Does a stack of four dielectric layers reflect at every angle up to 60°?

An infinite stack of period 1 has thicknesses d = 0.1, 0.1, 0.7 and 0.1 and permittivities ε = 16, 20, 10 and 8. Let ν be the period over the vacuum wavelength, and λ = (2πν)². Light that has angle θ in vacuum obeys −(p u′)′ = λ w u, with p = 1 and w = ε − sin²θ for TE waves, or p = 1/ε and w = 1 − sin²θ/ε for TM waves. The first gap runs from ν₁ to ν₂. Is any frequency in it for both polarizations and all θ ≤ 60°?

Bounds are rounded outwards (lower ones down, upper ones up). Percentages come from the printed numbers.

As θ grows w falls, so by min–max every edge rises, and only ν₂ at 0° and ν₁ at 60° matter. At 0° the two polarizations have the same bands, so start there with TE. The edges are the two lowest antiperiodic eigenvalues λⱼ = 1/xⱼ, and by Hadamard's theorem the period's transfer matrix has (2 + tr T)/4 = Π(1 − λxⱼ). A layer with r = d/p, m = wd and φ² = λrm multiplies (u, pu′) by [[cos φ, r sin φ/φ], [−λm sin φ/φ, cos φ]]. The running product T is a power series with exact rational coefficients, shown here cut short and rounded:

through layer | r | m | T₁₁ | T₁₂ | T₂₁ | T₂₂
1 | 0.1 | 1.6 | 1 − 0.08λ + 0.0010667λ² | 0.1 − 0.0026667λ | −1.6λ + 0.042667λ² | 1 − 0.08λ + 0.0010667λ²
2 | 0.1 | 2 | 1 − 0.34λ + 0.020333λ² | 0.2 − 0.024λ | −3.6λ + 0.42933λ² | 1 − 0.38λ + 0.022733λ²
3 | 0.7 | 7 | 1 − 5.31λ + 4.2123λ² | 0.9 − 1.3517λ | −10.6λ + 17.346λ² | 1 − 4.23λ + 3.2655λ²
4 | 0.1 | 0.8 | 1 − 6.41λ + 6.1737λ² | 1 − 1.812λ | −11.4λ + 22.029λ² | 1 − 4.99λ + 4.5259λ²

The full, unrounded product has
(2 + tr T)/4 ≈ 1 − 2.85 λ + 2.674892 λ² − 0.9996540 λ³ + 0.1998287 λ⁴ − 0.02484044 λ⁵ + …

The xⱼ are the Green's operator's eigenvalues, all positive, and Newton's identities give its traces sₙ = Σ xⱼⁿ:
s₁ = Σr Σm/4 = 1×11.4/4 = 2.85
s₂ ≈ 2.85 s₁ − 2.674892 × 2 ≈ 2.772716
s₃ ≈ 2.85 s₂ − 2.674892 s₁ + 0.9996540 × 3 ≈ 3.277760
s₄ ≈ 2.85 s₃ − 2.674892 s₂ + 0.9996540 s₁ − 0.1998287 × 4 ≈ 3.974599
s₅ ≈ 2.85 s₄ − 2.674892 s₃ + 0.9996540 s₂ − 0.1998287 s₁ + 0.02484044 × 5 ≈ 4.886400

Since x₁ ≤ s₁, ν₁ ≥ 0.0942 (Lyapunov, Krein). The ratio sₙ/sₙ₋₁ bounds x₁ from below, being a weighted mean of the xⱼ. Likewise the roots of (s₃ − xs₂)(s₅ − xs₄) = (s₄ − xs₃)² are Ritz values, and bound x₁ and x₂ from below. From these s₂ to s₅, x² − 1.88209x + 0.791437 ≈ 0, so x₁ ≥ 1.2478 and x₂ ≥ 0.634. Each leaves less of s₅ for the other: x₁⁵ + x₂⁵ ≤ s₅, with x₂ ≤ x₁, gives x₁ ≤ 1.3676 and x₂ ≤ 1.14. The exact traces confirm all four. Without rounding, in terms of ν = 1/(2π√x), and ending at other traces, against a true gap of about 0.01899 (uncertified, from the roots of 2 + tr T):

last trace | ν₁ | ν₂ | share of the gap proved
1 | ≥ 0.0942 | ≥ 0.133 | none
2 | [0.123, 0.162] | ≥ 0.146 | none
3 | [0.130, 0.147] | ≥ 0.146 | none
4 | [0.133, 0.145] | [0.148, 0.430] | 15.8%
5 | [0.1360, 0.1425] | [0.149, 0.200] | 34.2%
6 | [0.1384, 0.1401] | [0.1544, 0.1629] | 75.3%
7 | [0.13910, 0.13929] | [0.1575, 0.1588] | 95.9%
8 | [0.139174, 0.139193] | [0.15808, 0.15825] | 99.5%
9 | [0.1391817, 0.1391835] | [0.158163, 0.158183] | 99.9%

For TM at 60°:

through layer | r | m | T₁₁ | T₁₂ | T₂₁ | T₂₂
1 | 1.6 | 0.0953125 | 1 − 0.07625λ + 0.00096901λ² | 1.6 − 0.040667λ | −0.0953125λ + 0.0024225λ² | 1 − 0.07625λ + 0.00096901λ²
2 | 2 | 0.09625 | 1 − 0.363125λ + 0.020813λ² | 3.6 − 0.41133λ | −0.19156λ + 0.022023λ² | 1 − 0.3265λ + 0.018707λ²
3 | 7 | 0.6475 | 1 − 3.9703λ + 2.8669λ² | 10.6 − 16.143λ | −0.83906λ + 1.1804λ² | 1 − 4.9238λ + 3.6418λ²
4 | 0.8 | 0.090625 | 1 − 4.6778λ + 3.9634λ² | 11.4 − 20.476λ | −0.92969λ + 1.5717λ² | 1 − 5.9206λ + 5.2951λ²

The full, unrounded product has
(2 + tr T)/4 ≈ 1 − 2.649609 λ + 2.314641 λ² − 0.8056085 λ³ + 0.1500135 λ⁴ − 0.01737285 λ⁵ + …

s₁ = Σr Σm/4 = 11.4×0.9296875/4 = 2.649609375
s₂ ≈ 2.649609 s₁ − 2.314641 × 2 ≈ 2.391147
s₃ ≈ 2.649609 s₂ − 2.314641 s₁ + 0.8056085 × 3 ≈ 2.619536
s₄ ≈ 2.649609 s₃ − 2.314641 s₂ + 0.8056085 s₁ − 0.1500135 × 4 ≈ 2.940593
s₅ ≈ 2.649609 s₄ − 2.314641 s₃ + 0.8056085 s₂ − 0.1500135 s₁ + 0.01737285 × 5 ≈ 3.343852

From these s₂ to s₅, x² − 1.72737x + 0.662570 ≈ 0, so x₁ ≥ 1.1524 and x₂ ≥ 0.574. Then x₁ ≤ 1.2683 and x₂ ≤ 1.06. The exact traces confirm all four. Without rounding, in terms of ν = 1/(2π√x), and ending at other traces, against a true gap of about 0.01880:

last trace | ν₁ | ν₂ | share of the gap proved
1 | ≥ 0.0977 | ≥ 0.138 | none
2 | [0.127, 0.168] | ≥ 0.152 | none
3 | [0.135, 0.153] | ≥ 0.152 | none
4 | [0.139, 0.150] | [0.153, 0.454] | 16.0%
5 | [0.1413, 0.1483] | [0.154, 0.210] | 30.3%
6 | [0.1439, 0.1458] | [0.1596, 0.1688] | 73.4%
7 | [0.14465, 0.14487] | [0.1628, 0.1642] | 95.4%
8 | [0.144741, 0.144763] | [0.16345, 0.16363] | 99.4%
9 | [0.1447501, 0.1447523] | [0.163536, 0.163558] | 99.9%

So ν₁ at 60° lies in [0.1447501, 0.1447523] for TM, and nine traces likewise put it in [0.14337, 0.14338] for TE, against [0.158163, 0.158183] for ν₂ at 0°. Hence 0.1447523 < ν < 0.158163 is in the gap throughout, which is 71% of the gap proved at 0°.